A massless particle in a cored logarithmic potential in one dimension: local-energy bounds for a nonlocal operator

In the continuum in one dimension (ħ = c = 1), H = |p| + V(r), where |p| = √(−∇²), r = |x| and V = 0.5 ln(1 + r²). Bound the lowest level E for even parity and odd parity. Gaps are relative to the kinetic energy.

Bounds are rounded outwards (lower ones down, upper ones up). Gaps come from the printed numbers.

Dividing out x turns the odd sector into the radial problem in D = 3 dimensions, and the even one has D = 1. The kernel of |p| is negative off the diagonal, so Barta's inequality survives: E ≥ inf L, with L = V + (|p|ψ)/ψ, for any positive ψ. Take ψ = z^h Q(z), with z = a²/(a² + r²), h = (D + 1)/2 and a polynomial Q. Since z^h is the Poisson kernel, |p| acts on it by a derivative in a, and further derivatives give |p|z^(h+j) = z^h Tⱼ(z)/a, with T₀ = 2hz − 1 and Tⱼ₊₁ = Tⱼ + [Tⱼ/2 − (1 − z)(hTⱼ + zTⱼ′)]/(h + j). For each number of terms, a is chosen anew and linear programs choose Q, which is rounded to integers, and interval arithmetic proves each infimum. The tables show L at a few radii, the Ritz upper bound from the same functions, and the gap between the two bounds.

For even parity, D = 1, and the recursion starts with T₀ = −1 + 2z, T₁ = −1/2 − 2z + 4z², T₂ = −3/8 − 3z/4 − 3z² + 6z³ and T₃ = −5/16 − z/2 − z² − 4z³ + 8z⁴.
- a = 1.5 and Q = 1 give L = V + (−2 + 4z)/3 ≥ 0.588, tightest at r ≈ 1.4. This ψ has ⟨|p|⟩ = 1/3 and ⟨V⟩ ≈ 0.31629.
- a = 2 and Q = 18 + 19z give L = V + (−55 − 4z + 152z²)/(4Q) ≥ 0.626, tightest at r ≈ 1.7.
- a = 2 and Q = 18 + 92z − 77z² + 34z³ give L = V + (−183 − 429z + 2260z² − 2392z³ + 1088z⁴)/(8Q) ≥ 0.6416, tightest at r ≈ 0, 0.80 and 2.3.
- a = 2 and Q = 387 + 4980z − 7753z² + 8385z³ − 5005z⁴ + 1362z⁵ give L ≥ 0.64351, tightest at r ≈ 0, 1.4 and 3.4.
- With three terms the search removed under 15% of the error, so no bound is listed.
terms | L(0.12) | L(0.4) | L(0.8) | L(1.5) | L(4) | lower | upper | gap | lower bound's time
1 | 0.665 | 0.652 | 0.619 | 0.589 | 0.914 | 0.588 | 0.6497 | 18% | 7 ms
2 | 0.629 | 0.637 | 0.644 | 0.628 | 0.846 | 0.626 | 0.6453 | 5.5% | 0.2 s
4 | 0.6419 | 0.6421 | 0.6416 | 0.6438 | 0.6880 | 0.6416 | 0.64380 | 0.63% | 0.4 s
6 | 0.64353 | 0.64354 | 0.64360 | 0.64353 | 0.64461 | 0.64351 | 0.643765 | 0.072% | 0.4 s
With up to eight terms Ritz reaches 0.643764, which leaves a gap of 0.072% of the kinetic energy, itself about 0.352.

For odd parity, D = 3, and the recursion starts with T₀ = −1 + 4z, T₁ = −1/4 − 2z + 6z², T₂ = −1/8 − z/2 − 3z² + 8z³ and T₃ = −5/64 − z/4 − 3z²/4 − 4z³ + 10z⁴.
- a = 2 and Q = 1 give L = V + (−1 + 4z)/2 ≥ 1.26, tightest at r ≈ 2.8. This ψ has ⟨|p|⟩ = 3/4 and ⟨V⟩ ≈ 0.62948.
- a = 2.5 and Q = 4 + 3z give L = V + (−19 + 40z + 72z²)/(10Q) ≥ 1.328, tightest at r ≈ 0 and 2.8.
- a = 2 and Q = 33 − 25z + 10z² give L = V + (−28 + 177z − 180z² + 80z³)/(2Q) ≥ 1.359, tightest at r ≈ 2.0.
- a = 2.5 and Q = 14 + 56z − 73z² + 38z³ give L = V + (−699 − 928z + 16848z² − 23552z³ + 12160z⁴)/(80Q) ≥ 1.3673, tightest at r ≈ 0, 1.3 and 3.1.
- a = 2.5 and Q = 71 + 2074z − 4804z² + 6158z³ − 4147z⁴ + 1210z⁵ give L ≥ 1.37129, tightest at r ≈ 0, 2.0 and 4.0.
terms | L(0.3) | L(1) | L(2) | L(4) | L(10) | lower | upper | gap | lower bound's time
1 | 1.499 | 1.447 | 1.305 | 1.317 | 1.884 | 1.26 | 1.3795 | 18% | 8 ms
2 | 1.342 | 1.394 | 1.356 | 1.374 | 1.915 | 1.328 | 1.3735 | 6.7% | 0.2 s
3 | 1.362 | 1.361 | 1.359 | 1.431 | 1.973 | 1.359 | 1.3737 | 2.2% | 0.3 s
4 | 1.3700 | 1.3695 | 1.3706 | 1.3780 | 1.7944 | 1.3673 | 1.37188 | 0.67% | 0.3 s
6 | 1.37184 | 1.37134 | 1.37129 | 1.37133 | 1.4764 | 1.37129 | 1.371797 | 0.075% | 0.5 s
With up to eight terms Ritz reaches 1.371797, which leaves a gap of 0.075% of the kinetic energy, itself about 0.680.

The step from even parity to odd parity is between 0.72752 and 0.72829.